A particle in a heptomino

· A B C
D E · ·
F G · ·

A to G are unit squares. Bound the lowest eigenvalue λ of the continuum −∇² in the lettered region, with ψ = 0 on its walls. How is the kinetic energy shared between the directions?

Bounds, including the ranges in percent, are rounded outwards (lower ones down, upper ones up). Gaps and those ranges come from the printed bounds.

Enlarging the region lowers λ, so the enclosing 4×3 box gives λ ≥ π²(1/16 + 1/9) ≥ 1.713. Rounding it into a disc of the same area 7 also lowers it (Faber–Krahn), so λ ≥ 2.4048²π/7 ≥ 2.595. Along a wall-to-wall chord of length ℓ, the kinetic energy is at least π²/ℓ² per unit probability. Summed over the axis-parallel chords through a point, 1/ℓ² is 1/9 + 1/9 = 2/9 in A; 1/9 + 1/4 = 13/36 in E and G; 1/4 + 1/4 = 1/2 in D and F; 1/9 + 1 = 10/9 in B and C. So λ ≥ 2π²/9 ≥ 2.193.

The inscribed 2×2 rectangle DEFG gives λ ≤ π²/2 ≤ 4.935. A better trial state mixes the normalized ground states of two rectangles, each extended by zero: u₁ on DEFG (2×2, level 4.935) and u₂ on AEG (1×3, level 10.97). Where they overlap, (∫uᵢuⱼ, ∫∇uᵢ·∇uⱼ) is (0.486, 1.74) for u₁u₂. These are rounded to the safe side, and ψ = 10u₁ + u₂ has ∫ψ² ≥ 110.72 and ∫|∇ψ|² ≤ 539.27, so λ ≤ 4.871.

Hersch's method gives each shared edge its own number p, and adds p∫ψ² over that edge to the energy on one side and −p∫ψ² on the other, which changes nothing in total. Each square then separates into intervals with these Robin coefficients at their ends (∞ at walls), and λ is at least the lowest square's level. The table gives each interval's two coefficients and its ground state, with rounded constants and coordinates measured within the square, and adds up the exact levels, each rounded down.

square | x ends: ground state | y ends: ground state | level ≥
A | (∞, 2.33): sin(2.35x) | (−1.33, ∞): sinh(1.03(1−y)) | 5.52 − 1.06 = 4.46
B | (−2.33, 2.37): sinh(2.33(1−x) + 2.4) | (∞, ∞): sin(πy) | −5.43 + 9.86 = 4.43
C | (−2.37, ∞): sinh(2.33(1−x)) | (∞, ∞): sin(πy) | −5.41 + 9.86 = 4.45
D | (∞, −0.45): sin(1.22x) | (0.26, ∞): sin(1.72(1−y)) | 1.47 + 2.96 = 4.43
E | (0.45, ∞): sin(1.81(1−x)) | (0.2, 1.33): cos(1.07y − 0.18) | 3.29 + 1.15 = 4.44
F | (∞, 0.03): sin(1.59x) | (∞, −0.26): sin(1.39y) | 2.52 + 1.91 = 4.43
G | (−0.03, ∞): sin(1.55(1−x)) | (∞, −0.2): sin(1.43y) | 2.40 + 2.05 = 4.45

Hence λ ≥ 4.43, set by B, D and F. Subdividing tightens this. Each row below uses the optimal p on its grid for the lower bound, and Rayleigh–Ritz with piecewise biquadratic functions for the upper one. Graded parts grow as 1:3:5:… from both ends.

parts per side | numbers p | functions | lower | upper | gap/upper | time
1 | 7 | 15 | 4.44 | 4.75 | 6.5% | 5 ms
2 equal | 42 | 85 | 4.57 | 4.70 | 2.8% | 10 ms
4 equal | 196 | 393 | 4.631 | 4.686 | 1.2% | 20 ms
8 equal | 840 | 1681 | 4.658 | 4.682 | 0.51% | 90 ms
8 graded | 840 | 1681 | 4.668 | 4.680 | 0.26% | 0.1 s
16 graded | 3472 | 6945 | 4.6761 | 4.6795 | 0.073% | 0.4 s

The certificate's 4.43 closes 88% of the gap between Faber–Krahn's 2.595 and the upper bound 4.6795.

Let T be the ground state's kinetic energy along the x axis. Multiplying that term by t is the same as dividing lengths along the axis by √t, and the new level is at most 4.6795 + (t − 1)T.

t | lower | upper | hence
0.25 | 2.5128 | 2.5188 | T ≤ 2.89
0.64 | 3.7134 | 3.7195 | T ≤ 2.69
0.81 | 4.1736 | 4.1795 | T ≤ 2.67
1.21 | 5.2171 | 5.2227 | T ≥ 2.56
1.44 | 5.8050 | 5.8104 | T ≥ 2.55
4 | 12.198 | 12.205 | T ≥ 2.50

With 4.6761 ≤ λ ≤ 4.6795, T is 54% to 58% of λ along x (the best trial state has 55.7%).